Raising a lower bound a few operators at a time: two C–C π bonds and one unpaired electron of the propargyl radical with its C2–C3 bond stretched to 2.20 Å

The propargyl radical (C₃H₃, SMILES C#C[CH2], with its heavy atoms numbered from the left), with its C2–C3 bond stretched from 1.35 to 2.20 Å. It lies in the yz plane. Bond lengths in Å: C1–C2 1.22. We keep 5 electrons in 5 atom-centred combinations of ROHF/cc-pVDZ orbitals of the doublet, and freeze the other 16. They are 1 = px(C1), 2 = px(C2), 3 = py(C1), 4 = py(C2), 5 = px(C3).

Let a_p and b_p remove an up and a down electron from orbital p, and E_pq = a_p†a_q + b_p†b_q. Then H = Σ h_pq E_pq + ½ Σ (pq|rs) (E_pq E_rs − δ_qr E_ps) is defined by these rounded integrals, with h_pq = h_qp and (pq|rs) = (qp|rs) = (rs|pq). Any others are set to zero. That can drop small repulsion integrals, apart from their mean field, which we add to h. With that and the rounding, this H is only a model of the active space. Energies are in millihartree.
h11 = −1707, h22 = −1765, h33 = −1706, h44 = −1763, h55 = −1160, h12 = −163, h15 = 10, h25 = −21, h34 = −163
(11|11) = 619, (11|22) = 354, (11|33) = 555, (11|44) = 343, (11|55) = 148, (22|22) = 628, (22|33) = 344, (22|44) = 562, (22|55) = 223, (33|33) = 619, (33|44) = 354, (33|55) = 148, (44|44) = 627, (44|55) = 222, (55|55) = 571
(12|12) = 7, (13|13) = 32, (24|24) = 33, (34|34) = 7
(11|12) = −10, (11|25) = −4, (11|34) = −10, (22|12) = −9, (22|25) = −6, (22|34) = −9, (33|12) = −9, (33|25) = −4, (33|34) = −10, (44|12) = −9, (44|25) = −5, (44|34) = −10, (55|12) = −4, (55|15) = 2, (55|25) = −4, (55|34) = −4
(12|34) = 5, (13|24) = 5

E₀ is the lowest energy of this finite-basis H for 5 electrons with total spin 1/2. ⟨H⟩ is linear in the moments γ_pq = ⟨E_pq⟩ and Γ(pq|rs) = ⟨E_pq E_rs⟩ − δ_qr γ_ps, the spin-free one- and two-electron reduced density matrices (RDMs). As H is real, we can take the state to be real, with γ_pq = γ_qp and Γ(pq|rs) = Γ(rs|pq) = Γ(qp|sr). Minimizing ⟨H⟩ over all values of the moments that meet a chosen set of necessary conditions is a semidefinite program, and gives a lower bound (the variational 2-RDM method, or bootstrap).

Our operators are the excitations E_pq, the triplet excitations M_pq = √6 b_p†a_q, the singlet pairs S_pq = b_q a_p + b_p a_q, the triplet pairs T_pq = √6 a_q a_p, the hole pairs S† and T†, and c_p = √2 a_p and c†. The square roots only clear fractions. Averaging a state over all directions of its spin leaves γ and Γ unchanged, so we always do so, for trial states too. Then γ and Γ determine the averages of our operators' products. Normal ordering gives
⟨E_pq†E_rs⟩ = δ_pr γ_qs + Γ(qp|rs)
⟨M_pq†M_rs⟩ = 3δ_pr γ_qs − Γ(qp|rs) − 2Γ(qs|rp)
⟨S_pq†S_rs⟩ = Γ(pr|qs) + Γ(ps|qr)
⟨T_pq†T_rs⟩ = Γ(pr|qs) − Γ(ps|qr)
For holes, add 2δ_pq w_rs + 2δ_rs w_pq − δ_ps w_rq − δ_rq w_ps to each Γ(pq|rs), where w = δ − γ.

The N-representability conditions that we impose are:
- Sum rules, two for the number of electrons and one for the total spin: Σ γ_pp = 5, Σ_r Γ(pq|rr) = 4γ_pq and Σ Γ(pq|qp) = −4.
- Box bounds: 0 ≤ γ_pp ≤ 2, 0 ≤ Γ(pp|qq) ≤ 4, and any other γ is within ±1 and Γ within ±2.
- ⟨A†A⟩ ≥ 0 for each single operator A above.
- The square O†O has ⟨O†O⟩ ≥ 0 for every real combination O of the operators in a chosen basis, so that their moment matrix ⟨A†B⟩ is positive semidefinite. It has a block for each type of operator, and the constant 1 counts as type E. Complete blocks give the P (S, T), Q (S†, T†) and G (E, M) conditions.

This H is small enough to diagonalize, so we do that first. To make a trial state, we take the main kets of the exact lowest state, and optimize and round their amplitudes. This trial state, which we don't normalize, gives an upper bound. In its kets, pq creates the singlet pair a_p†b_q† + a_q†b_p†, pp creates a_p†b_p†, and a lone p creates a_p†.
ψ = 100|12 34 5⟩ + 78|11 44 5⟩ + 76|22 33 5⟩ + 73|11 34 5⟩ + 72|12 33 5⟩ + 67|12 44 5⟩ + 66|22 34 5⟩ + 38|11 33 5⟩ + 32|22 44 5⟩ + 9|13 24 5⟩ − 7|22 34 1⟩ − 7|34 55 1⟩ − 6|11 22 5⟩ + 6|11 34 2⟩ + 6|11 44 2⟩ − 6|33 44 5⟩ − 5|22 33 1⟩ − 5|22 44 1⟩ − 5|33 55 1⟩ − 5|33 55 2⟩ − 4|34 55 2⟩ − 4|44 55 1⟩
Its energy is U ≈ −5434.837, and its correlation energy, counted from the determinant of its most occupied natural orbitals, is 68. The orbitals hold 1.03, 0.97, 1.02, 0.98 and 1.00 electrons. By the gap we mean U minus the lower bound, and by a gain or loss a rise or fall of the lower bound. We also solve with complete blocks beforehand, and use that bound and E₀ to judge our progress and decide when to stop.

We start from 79 operators, and add 3 by a quick search that, after each solve, takes the candidate with the highest estimated gain per operator. That gives this basis:
Complete blocks: c, c†
Block E: all but E15, E35, E45, E52, E53 and E54
Block M: all but M15, M25, M35, M45, M51, M52, M53 and M54
Block S: all but S15, S35 and S45
Block S†: all but S15†, S25†, S35† and S45†
Block T: all but T15, T25, T35 and T45
Block T†: all but T15†, T25†, T35† and T45†
The bound is then −5449.23.

At each step we look for single operators or small groups that would rule out the current minimizer, and shortlist them, mainly by cheap estimates that use ψ. We try each candidate by solving again, and keep the one that raises the bound most per operator. Those that we show or work through are picked afterwards: the winner, and a sample that favours large gains and violations. Choices are made before rounding, and ties or very near ties are broken arbitrarily. Gains, losses and computed bounds follow from the rounded gaps, so a very small gain or loss shows as zero. Moments, matrix entries, weights and other diagnostics are each rounded from unrounded values, so they can disagree in the last digits, or show as zero when small. Numbers are computed in floating point unless they are called proved. Proved bounds are rounded outwards, and the windows between them come from the printed numbers, as do percentages. By the minimizer we mean the optimal moments, taken near their analytic centre if they aren't unique.

The dual solution is a certificate: it writes ⟨H⟩ as the bound plus nonnegative terms, such as weighted squares. A term's slack is its value in ψ, so the slacks add up to the gap and show where the bound, or ψ, falls short. In a tight certificate, an operator's square can therefore have a large weight only if the operator nearly annihilates ψ. A certificate's split into squares isn't unique, so squares that we quote in different places can come from different splits. If a square averages to −v at the minimizer, forcing it up to zero should raise the bound by about kv²/2, where k is its stiffness. A new operator often gains more than that, since it allows other squares too. One extra solve gives the stiffness of every square: 1/k = gᵀ(∇²Φ)⁻¹g, where g is the gradient of that average with respect to the independent moments, and Φ = −μ Σ log det is the interior-point solver's barrier, summed over the blocks and scalar inequalities, at the central path's point with μ = gap/200.

Step 1. The gap is 14.39. We try 31 candidates, and show 8.
Slack in each block or other part of the certificate, leaving out any that rounds to zero: single operators 0.1, E 4.6, M 1.5, S 1.1, S† 0.7, T 0.4, c 6.0.
The off-diagonal moments that lower the minimizer's energy most, relative to ψ, are γ25 = 0.23 (0.07 in ψ; coefficient −42 in ⟨H⟩, counting every term with this moment), γ15 = −0.19 (0.00 in ψ; coefficient 20 in ⟨H⟩), Γ(25|44) = 0.32 (0.07 in ψ; coefficient −10 in ⟨H⟩) and Γ(25|33) = 0.21 (0.07 in ψ; coefficient −8 in ⟨H⟩).
add | lowest eigenvector of the enlarged matrix | eigenvalue −v | eigenvector's square in ψ | k | kv²/2 | gain
E52 | 0.6 E51 − 0.5 E52 − 0.4 E11 + 0.3 E21 + … | −0.31 | 0.17 | 6.2 | 0.30 | 4.30
M15 | 0.6 M11 + 0.5 M15 − 0.4 M12 + 0.3 M22 + … | −0.80 | 0.33 | 0.17 | 0.05 | 0.96
M25 | 0.6 M25 − 0.6 M11 + 0.4 M12 − 0.3 M22 + … | −0.95 | 0.41 | 0.067 | 0.03 | 3.14
M35 | 0.7 M42 − 0.5 M41 + 0.4 M35 + 0.2 M31 + … | −0.34 | 0.26 | 0.058 | <0.01 | 0.00
S15 | 0.6 S15 − 0.5 S22 + 0.5 S12 − 0.2 S25 + … | −0.56 | 0.095 | 2.0 | 0.31 | 1.49
S25† | 0.6 S11† − 0.6 S55† − 0.4 S25† + 0.3 S12† + … | −0.17 | 0.077 | 41 | 0.59 | 3.27
T15 | 0.9 T12 − 0.4 T15 | −0.33 | 0.15 | 4.7 | 0.26 | 0.53
T35 | 0.7 T23 − 0.6 T14 + 0.2 T35 − 0.1 T13 + … | −0.050 | 0.047 | 0.24 | <0.01 | 0.00
We keep E52, which moves an electron from px(C2) to px(C3).

Step 2. The gap is 10.09. We try 30 candidates, and show 12.
Slack by part: E 3.1, M 1.0, S 0.1, S† 0.3, T 0.3, c 5.3.
Terms with most slack, taking at most one from each block: the square of c1 − c2 + 0.41 c5 with weight 22 has 5.3; the square of E33 + 0.96 E11 − 0.48 E22 − 1.09 + … with weight 133 has 1.6.
(a) The minimizer has γ15 = −0.30 (0.00 in ψ; coefficient 20 in ⟨H⟩), γ11 = 1.03, γ55 = 1.01, Γ(11|55) = 1.04, Γ(15|51) = −0.59, Γ(15|55) = 0.02 and Γ(55|55) = 0.02. For O = S55† − 0.7 S15†,
⟨O†O⟩ = [4 − 4γ55 + 2Γ(55|55)] + 0.49[2 − γ11 − γ55 + Γ(11|55) + Γ(15|51)] − 1.4[2Γ(15|55) − 2γ15] = 0.00 + 0.20 − 0.90 = −0.70, against 0.16 in ψ.
Adding S15† would give the enlarged matrix the lowest eigenvalue −0.56, whose eigenvector's square has stiffness 6.1, which suggests a gain of 1.0. It gains 5.02.
(b) The minimizer has γ15 = −0.30 (0.00 in ψ; coefficient 20 in ⟨H⟩) and Γ(12|25) = 0.46 (0.06 in ψ; coefficient 0 in ⟨H⟩). For A = M11, B = M22 and C = M15,
⟨A†A⟩ = 3γ11 − 3Γ(11|11) = 1.94
⟨A†B⟩ = −Γ(11|22) − 2Γ(12|21) = −1.92, ⟨B†B⟩ = 3γ22 − 3Γ(22|22) = 1.94
⟨A†C⟩ = 3γ15 − 3Γ(11|15) = −0.20, ⟨B†C⟩ = −2Γ(12|25) − Γ(15|22) = −0.54, ⟨C†C⟩ = 3γ55 − 2Γ(11|55) − Γ(15|51) = 1.54
So O = A + B + 0.4C has ⟨O†O⟩ = −0.31, against 0.19 in ψ.
Adding M15 would give eigenvalue −0.27 and stiffness 0.030, so we expect less than 0.01. It gains 0.34.
Gains from other candidates: E15 → 4.26; E35 → 0.00; M51 and M52 → 2.33; M52 → 0.26; M53 → 0.00; S15 → 0.18; S35 → 0.00; S25† → 0.45; T25 → 2.72; T35† and T45† → 0.00.
We keep S15†, which puts a singlet pair into px(C1) and px(C3). To see why S55† and S15† go together, note that S55†|11 34 2⟩ = 2 S15†|12 34 5⟩. These kets have amplitudes 6 and 100 in ψ, so they cancel in S55† − 0.12 S15†. Its square averages to 0.0023 in ψ, against 0.011 for S55† alone. The new certificate has S15† in the square of S55† − 0.19 S15† + 0.04 S22† + …, with weight 24, and its cross terms with S15† supply 18 of the coefficient 20 of γ15 in ⟨H⟩.

Step 3. The gap is 5.07. We try 29 candidates, and show 10.
Off the diagonal, the energy is lowered most by γ25 = 0.13 (0.07 in ψ; coefficient −42 in ⟨H⟩), Γ(25|44) = 0.14 (0.07 in ψ; coefficient −10 in ⟨H⟩), Γ(11|25) = 0.14 (0.07 in ψ; coefficient −8 in ⟨H⟩) and Γ(25|33) = 0.14 (0.07 in ψ; coefficient −8 in ⟨H⟩).
The minimizer has γ25 = 0.13 (0.07 in ψ; coefficient −42 in ⟨H⟩) and Γ(12|51) = 0.04 (−0.04 in ψ; coefficient 0 in ⟨H⟩). For A = T12† and B = T15†,
⟨A†A⟩ = 6 − 3γ11 − 3γ22 + Γ(11|22) − Γ(12|21) = 0.025
⟨A†B⟩ = −3γ25 + Γ(11|25) − Γ(12|51) = −0.30, ⟨B†B⟩ = 6 − 3γ11 − 3γ55 + Γ(11|55) − Γ(15|51) = 1.45
So O = A + 0.2B has ⟨O†O⟩ = −0.037, against 0.034 in ψ.
Adding T15† would give eigenvalue −0.037 and stiffness 1.8, so we expect less than 0.01. It gains 0.01.
Other candidates:
add | eigenvector | −v | in ψ | k | kv²/2 | gain
E15 | 0.7 E15 + 0.5 E25 + 0.3 E11 − 0.2 E22 + … | −0.16 | 0.033 | 5.3 | 0.07 | 0.22
E35 | 0.6 E24 + 0.5 E13 − 0.4 E32 + 0.3 E35 + … | −0.050 | 0.051 | 0.066 | <0.01 | 0.00
E54 | 0.7 E42 + 0.5 E32 + 0.4 E54 − 0.2 E41 + … | −0.080 | 0.083 | 0.13 | <0.01 | 0.00
M35, M45 | 0.5 M35 + 0.5 M45 − 0.4 M13 − 0.4 M24 + … | −0.54 | 0.12 | 0.043 | 0.01 | 0.00
M45 | 0.6 M13 + 0.4 M23 − 0.3 M41 − 0.2 M45 + … | −0.059 | 0.12 | 0.092 | <0.01 | 0.00
M53 | 0.7 M42 + 0.5 M32 − 0.3 M53 − 0.3 M41 + … | −0.19 | 0.19 | 0.061 | <0.01 | 0.00
S15 | 0.6 S12 − 0.4 S11 − 0.4 S15 − 0.4 S22 + … | −0.093 | 0.041 | 3.4 | 0.01 | 0.02
S25† | 0.6 S25† + 0.5 S34† + 0.4 S15† + 0.3 S44† + … | −0.41 | 0.034 | 0.20 | 0.02 | 0.28
T15, T25 | 0.7 T25 − 0.7 T15 − 0.1 T12 + … | −0.12 | 0.094 | 16 | 0.12 | 0.15
We keep S25†, which puts a singlet pair into px(C2) and px(C3). The operator S25† + S15† puts an electron into the bonding combination of px(C2) and px(C1), φ2 + φ1 (where φ_p is orbital p), which already holds 1.94 electrons. So its square averages to only 0.062 in ψ, against 0.51 for S25† alone. The new certificate has S25† in the square of S55† + 0.44 S25† + 0.25 S15† + 0.06 S22† + …, with weight 9.2, and its cross terms with S25† supply −17 of the coefficient −42 of γ25 in ⟨H⟩.

Step 4. The gap is 4.79. We try 29 candidates, and show 10.
Slack by part: E 2.78, M 1.35, S 0.10, S† 0.32, T 0.23, T† 0.01.
(a) The minimizer has Γ(14|23) = 0.045 (0.029 in ψ; coefficient 0 in ⟨H⟩) and Γ(12|25) = 0.12 (0.06 in ψ; coefficient 0 in ⟨H⟩). For A = T12, B = T34 and C = T25,
⟨A†A⟩ = Γ(11|22) − Γ(12|21) = 0.018
⟨A†B⟩ = Γ(13|24) − Γ(14|23) = −0.013, ⟨B†B⟩ = Γ(33|44) − Γ(34|43) = 0.009
⟨A†C⟩ = Γ(12|25) − Γ(15|22) = 0.172, ⟨B†C⟩ = Γ(23|54) − Γ(24|53) = 0, ⟨C†C⟩ = Γ(22|55) − Γ(25|52) = 1.33
So O = A + 0.6B − 0.1C has ⟨O†O⟩ = −0.015, against 0.0050 in ψ.
Adding T25 would give eigenvalue −0.012 and stiffness 0.46, so we expect less than 0.01. It gains 0.00.
(b) The minimizer has Γ(15|52) = −0.55 (−0.47 in ψ; coefficient 0 in ⟨H⟩) and γ25 = 0.12 (0.07 in ψ; coefficient −42 in ⟨H⟩). For A = E15, B = E25, C = E11 and D = E12,
⟨A†A⟩ = γ55 + Γ(15|51) = 0.505
⟨A†B⟩ = Γ(15|52) = −0.551, ⟨B†B⟩ = γ55 + Γ(25|52) = 0.633
⟨A†C⟩ = γ15 + Γ(11|15) = −0.088, ⟨B†C⟩ = Γ(11|25) = 0.133, ⟨C†C⟩ = γ11 + Γ(11|11) = 1.44
⟨A†D⟩ = γ25 + Γ(12|51) = 0.122, ⟨B†D⟩ = Γ(12|52) = 0.018, ⟨C†D⟩ = γ12 + Γ(11|12) = 1.409, ⟨D†D⟩ = γ22 + Γ(12|21) = 1.58
So O = A + 0.8B + 0.5C − 0.5D has ⟨O†O⟩ = −0.039, against 0.11 in ψ.
Adding E15 would give eigenvalue −0.071 and stiffness 6.3, so we expect 0.02. It gains 0.03.
Gains from other candidates: E35 and E45 → 0.00; E53 and E54 → 0.05; M15 → 0.03; M25 → 0.16; M51 and M52 → 0.16; M52 → 0.02; S15 → 0.02; T15 and T25 → 0.10.
We keep M25, which moves an electron from px(C3) to px(C2) and flips its spin. The new certificate has M25 in the square of M22 − 0.55 M21 + 0.41 M12 − 0.08 M25 + …, with weight 16, and its cross terms with M25 supply −8.0 of the coefficient −42 of γ25 in ⟨H⟩.

Step 5. The gap is 4.63. We try 28 candidates, and show 7.
The minimizer has Γ(23|35) = 0.64 (−0.03 in ψ; coefficient 0 in ⟨H⟩) and Γ(24|35) = −0.59 (−0.03 in ψ; coefficient 0 in ⟨H⟩). For A = M23, B = M24 and C = M53,
⟨A†A⟩ = 3γ33 − 2Γ(22|33) − Γ(23|32) = 1.32
⟨A†B⟩ = 3γ34 − 2Γ(22|34) − Γ(23|42) = 1.45, ⟨B†B⟩ = 3γ44 − 2Γ(22|44) − Γ(24|42) = 1.76
⟨A†C⟩ = −Γ(23|35) − 2Γ(25|33) = −0.89, ⟨B†C⟩ = −Γ(24|35) − 2Γ(25|34) = 0.37, ⟨C†C⟩ = 3γ33 − 2Γ(33|55) − Γ(35|53) = 1.55
So O = A − 0.8B + 0.6C has ⟨O†O⟩ = −0.74, against 0.65 in ψ.
Adding M53 would give eigenvalue −0.43 and stiffness 0.18, so we expect 0.02. It gains 0.05.
Other candidates:
add | eigenvector | −v | in ψ | k | kv²/2 | gain
E15 | 0.6 E15 − 0.4 E44 + 0.4 E33 + 0.4 E25 + … | −0.26 | 0.043 | 3.2 | 0.11 | 0.13
E53 | 0.6 E53 + 0.6 E24 − 0.5 E23 + 0.05 E14 + … | −0.64 | 0.21 | 0.60 | 0.12 | 0.09
M52 | 0.6 M52 − 0.4 M34 + 0.4 M33 + 0.4 M43 + … | −1.8 | 0.57 | 0.10 | 0.16 | 0.40
S35† | 0.6 S35† − 0.6 S24† − 0.5 S23† − 0.08 S14† + … | −0.60 | 0.20 | 0.47 | 0.08 | 0.09
S45† | 0.6 S45† + 0.6 S24† + 0.5 S23† + 0.1 S13† + … | −0.70 | 0.21 | 0.25 | 0.06 | 0.10
T45† | 0.7 T23† + 0.6 T24† + 0.4 T45† + 0.2 T13† + … | −0.29 | 0.27 | 0.39 | 0.02 | 0.02
We keep M52, which moves an electron from px(C2) to px(C3) and flips its spin.

Step 6. The gap is 4.23. We try 28 candidates, and show 7.
Terms with most slack: the square of E33 + 0.97 E11 − 0.54 E44 − 0.96 + … with weight 120 has 1.1; the square of M22 − 0.56 M21 + 0.39 M12 + 0.28 M11 + … with weight 20 has 0.8; the square of T34 + 0.57 T12 with weight 47 has 0.23.
The minimizer has Γ(23|45) = −0.20 (−0.04 in ψ; coefficient 0 in ⟨H⟩) and Γ(24|35) = −0.18 (−0.03 in ψ; coefficient 0 in ⟨H⟩). For A = T24, B = T23, C = T35 and D = T45,
⟨A†A⟩ = Γ(22|44) − Γ(24|42) = 1.33
⟨A†B⟩ = Γ(22|34) − Γ(23|42) = 1.36, ⟨B†B⟩ = Γ(22|33) − Γ(23|32) = 1.57
⟨A†C⟩ = Γ(23|45) − Γ(25|43) = −0.38, ⟨B†C⟩ = Γ(23|35) − Γ(25|33) = −0.17, ⟨C†C⟩ = Γ(33|55) − Γ(35|53) = 1.58
⟨A†D⟩ = Γ(24|45) − Γ(25|44) = −0.14, ⟨B†D⟩ = Γ(24|35) − Γ(25|34) = −0.37, ⟨C†D⟩ = Γ(34|55) − Γ(35|54) = 1.43, ⟨D†D⟩ = Γ(44|55) − Γ(45|54) = 1.54
So O = A − 0.9B + 0.9C − 0.9D has ⟨O†O⟩ = −0.39, against 0.33 in ψ.
Adding T35 and T45 would give eigenvalue −0.15 and stiffness 0.078, so we expect less than 0.01. They gain 0.00.
Other candidates:
add | eigenvector | −v | in ψ | k | kv²/2 | gain
E15 | 0.6 E15 − 0.5 E34 + 0.4 E25 + 0.4 E33 + … | −0.22 | 0.051 | 2.1 | 0.05 | 0.06
M35 | 0.6 M41 − 0.5 M32 − 0.5 M42 − 0.09 M35 + … | −0.012 | 0.025 | 0.62 | <0.01 | 0.00
M45 | 0.6 M31 + 0.6 M41 − 0.3 M32 + 0.2 M45 + … | −0.083 | 0.12 | 0.056 | <0.01 | 0.00
M51 | 0.6 M52 − 0.5 M51 − 0.5 M43 − 0.3 M34 + … | −0.29 | 0.12 | 0.0065 | <0.01 | 0.13
S15 | 0.6 S34 − 0.4 S33 − 0.4 S44 − 0.2 S15 + … | −0.012 | 0.0062 | 12 | <0.01 | 0.03
S35†, S45† | 0.6 S35† + 0.5 S45† − 0.5 S14† + 0.4 S23† + … | −0.22 | 0.035 | 0.019 | <0.01 | 0.00
We keep M51, which moves an electron from px(C1) to px(C3) and flips its spin. The operator M51 − M52 takes an electron from the antibonding combination of px(C1) and px(C2), φ1 − φ2, which holds only 0.07 electrons. So its square averages to only 0.20 in ψ, against 1.5 for M51 alone. The new certificate has M51 in the square of M52 − 0.93 M51 − 0.17 M11 − 0.11 M55 + …, with weight 1.5.

Step 7. The gap is 4.10. We try 26 candidates, and show 6.
Gains from some candidates: E15 → 0.07; E54 → 0.01; M15 → 0.03; M35 → 0.00; S35 and S45 → 0.00; T35† and T45† → 0.03.
A larger group can help where its members can't. So when progress is slow, we may also add many of a block's operators at once, and repeatedly drop those that the certificate needs least. Of the groups along the way that are small enough for one step (never over 14) and keep over 15% of the gain that the pruning starts with, we take the one that gains most per operator. Blocks that are hardly violated or lack fewer than four operators are left out. A dash means that the operators added gain too little to be worth pruning, or that pruning left no such group.
block | lowest eigenvalue if complete | missing operators | gain from all | group left by pruning | its gain | per operator
E | −0.16 | 5 | 0.46 | E45, E54 | 0.32 | 0.16
M | −0.22 | 5 | 0.06 | – | – | –
T | −0.035 | 4 | 0.05 | – | – | –
T† | −0.17 | 4 | 0.03 | – | – | –
We keep E45 and E54.

Step 8. The gap is 3.78. We try 26 candidates, and show 11.
(a) The minimizer has Γ(15|43) = 0.14 (0.00 in ψ; coefficient 0 in ⟨H⟩) and Γ(25|43) = 0.18 (0.07 in ψ; coefficient 0 in ⟨H⟩). For A = S24†, B = S35†, C = S14† and D = S45†,
⟨A†A⟩ = 2 − γ22 − γ44 + Γ(22|44) + Γ(24|42) = 0.41
⟨A†B⟩ = Γ(23|45) + Γ(25|43) = 0.13, ⟨B†B⟩ = 2 − γ33 − γ55 + Γ(33|55) + Γ(35|53) = 0.50
⟨A†C⟩ = −γ12 + Γ(12|44) + Γ(14|42) = −0.47, ⟨B†C⟩ = Γ(13|45) + Γ(15|43) = 0.13, ⟨C†C⟩ = 2 − γ11 − γ44 + Γ(11|44) + Γ(14|41) = 0.62
⟨A†D⟩ = −γ25 + Γ(24|45) + Γ(25|44) = −0.06, ⟨B†D⟩ = −γ34 + Γ(34|55) + Γ(35|54) = −0.45, ⟨C†D⟩ = −γ15 + Γ(14|45) + Γ(15|44) = 0.07, ⟨D†D⟩ = 2 − γ44 − γ55 + Γ(44|55) + Γ(45|54) = 0.42
So O = A − B + 0.9C − 0.8D has ⟨O†O⟩ = −0.38, against 0.11 in ψ.
Adding S35† and S45† would give eigenvalue −0.13 and stiffness 2.3, so we expect 0.02. They gain 0.02.
(b) The minimizer has Γ(14|23) = 0.041 (0.029 in ψ; coefficient 0 in ⟨H⟩) and Γ(12|25) = 0.11 (0.06 in ψ; coefficient 0 in ⟨H⟩). For A = T12, B = T34 and C = T25,
⟨A†A⟩ = Γ(11|22) − Γ(12|21) = 0.019
⟨A†B⟩ = Γ(13|24) − Γ(14|23) = −0.012, ⟨B†B⟩ = Γ(33|44) − Γ(34|43) = 0.007
⟨A†C⟩ = Γ(12|25) − Γ(15|22) = 0.183, ⟨B†C⟩ = Γ(23|54) − Γ(24|53) = −0.01, ⟨C†C⟩ = Γ(22|55) − Γ(25|52) = 1.33
So O = A + 0.5B − 0.1C has ⟨O†O⟩ = −0.014, against 0.0055 in ψ.
Adding T25 would give eigenvalue −0.011 and stiffness 500, so we expect 0.03. It gains 0.05.
Gains from other candidates: E15 → 0.04; E35 → 0.00; M53 and M54 → 0.01; M54 → 0.01; S15 → 0.01; T35 and T45 → 0.00; T15† → 0.01; T25† → 0.01; T35† → 0.00.
We keep T25, which takes a triplet pair from px(C2) and px(C3). Note that T12|11 34 2⟩ = T25|12 34 5⟩. These kets have amplitudes 6 and 100 in ψ, so they cancel in T12 − 0.06 T25. Its square averages to 0.0095 in ψ, against 0.016 for T12 alone. The new certificate has T25 in the square of T12 + 0.25 T34 − 0.11 T25, with weight 9.0.

Step 9. The gap is 3.73. We try 22 candidates, and show 10.
Off the diagonal, the energy is lowered most by γ25 = 0.101 (0.069 in ψ; coefficient −42 in ⟨H⟩), Γ(12|34) = 0.693 (0.724 in ψ; coefficient 10 in ⟨H⟩), Γ(13|13) = −0.029 (−0.020 in ψ; coefficient 32 in ⟨H⟩) and Γ(25|44) = 0.096 (0.069 in ψ; coefficient −10 in ⟨H⟩).
add | eigenvector | −v | in ψ | k | kv²/2 | gain
E15 | 0.6 E15 + 0.5 E25 − 0.4 E34 + 0.3 E33 + … | −0.058 | 0.051 | 2.4 | <0.01 | 0.02
E35 | 0.5 E35 + 0.5 E45 − 0.4 E24 − 0.4 E14 + … | −0.059 | 0.016 | 18 | 0.03 | 0.20
E53 | 0.7 E54 − 0.6 E53 + 0.3 E32 + 0.2 E41 + … | −0.056 | 0.042 | 10 | 0.02 | 0.04
M45 | 0.6 M13 − 0.5 M14 + 0.5 M23 + 0.1 M45 + … | −0.024 | 0.040 | 35 | 0.01 | 0.01
M53 | 0.6 M14 + 0.5 M24 − 0.5 M23 + 0.07 M53 + … | −0.0055 | 0.019 | 33 | <0.01 | 0.00
M53, M54 | 0.4 M13 + 0.4 M54 + 0.4 M42 − 0.4 M53 + … | −0.13 | 0.049 | 0.89 | 0.01 | 0.04
S15 | 0.6 S34 − 0.4 S44 − 0.4 S33 − 0.4 S15 + … | −0.052 | 0.022 | 7.7 | 0.01 | 0.02
T15 | 0.7 T34 + 0.5 T25 − 0.4 T15 − 0.3 T12 | −0.015 | 0.060 | 20 | <0.01 | 0.00
T15† | 0.8 T34† + 0.6 T12† + 0.1 T15† | −0.014 | 0.0053 | 270 | 0.03 | 0.05
T15†, T25† | 0.8 T34† + 0.4 T15† + 0.4 T25† + 0.2 T12† | −0.076 | 0.029 | 14 | 0.04 | 0.08
We keep E35, which moves an electron from px(C3) to py(C1). The operator E35 + E45 puts an electron into the bonding combination of py(C1) and py(C2), φ3 + φ4, which already holds 1.94 electrons. So its square averages to only 0.062 in ψ, against 0.49 for E35 alone. The new certificate has E35 in the square of E24 + 0.43 E13 + 0.32 E14 − 0.11 E35 − 0.06 E45 + …, with weight 28.

At step 8 we also tried adding many operators at once and pruning them, but got no better small group. With 10 operators added, the bound is −5438.37 and the gap is 3.53. We stop here, because little is left to gain in this way.

To judge what completing one block would gain, we can add up kv²/2 over the negative eigenvectors that it would have at the last minimizer:
block | lowest eigenvalue | Σ kv²/2 | gain
E | −0.23 | 0.16 | 0.28
M | −0.37 | 0.09 | 0.13
S | −0.22 | 0.07 | 0.13
S† | −0.19 | 0.04 | 0.02
T | −0.10 | 0.06 | 0.08
T† | −0.17 | 0.07 | 0.06
Completing every block, which gives all of P, Q and G, would leave a gap of 3.09. Adding the T1 and T2 conditions as well, ⟨O†O + OO†⟩ ≥ 0 for every cubic O, would leave 1.092.

To see which of the first 8 choices still matter, we take each out of the final basis in turn:
operators | gain when added | loss if removed now
E52 | 4.30 | 1.03
S15† | 5.02 | 0.58
S25† | 0.28 | 0.20
M25 | 0.16 | 0.20
M52 | 0.40 | 0.19
M51 | 0.13 | 0.08
E45, E54 | 0.32 | 0.52
T25 | 0.05 | 0.25

Every eigenstate is also stationary, with ⟨[H, E_pq]⟩ = 0, which is linear in the same moments.
This is what the most violated of these conditions would have gained at step 4, where the gap was 4.79 and our choice gained 0.16:
condition | value at the minimizer | gain
⟨[H, E15]⟩ = 0 | −33 | 0.00
⟨[H, E25]⟩ = 0 | 14 | 0.00
Imposing them for all p and q gains 0.00 at that step, 0.04 with the final basis, and 0.00 with complete blocks.

The sum-of-squares certificate for the conditions that we chose, rounded to rational numbers and verified in exact arithmetic, proves E₀ ≥ −5438.37. These are some of its main squares:
weight | operator | slack
325 | E33 + 0.88 E11 + 0.44 E22 − 2.72 + … | 0.45
236 | E22 + 0.69 E44 − 0.28 E21 − 1.73 + … | 0.65
104 | E44 − 0.42 E43 + 0.41 E34 − 1.11 + … | 0.43
48 | E42 − 0.46 E13 + 0.38 E32 − 0.34 E41 + … | 0.22
23 | M22 + 0.62 M44 − 0.54 M21 + 0.54 M12 + … | 0.27
11 | M33 + 0.74 M11 − 0.54 M12 + 0.51 M21 + … | 0.12
The sum E11 + E22 counts the electrons in px(C1) and px(C2) together, and that number fluctuates much less than its parts: its variance is 0.0082 in ψ, against 0.37 for E11 alone.

With the trial state, we have proved −5438.37 ≤ E₀ ≤ −5434.83, a window of 3.54, or 5.2% of ψ's correlation energy. Our earlier diagonalization gave E₀ ≈ −5435.22, so the lower bound is off by 3.15 and the upper by 0.39.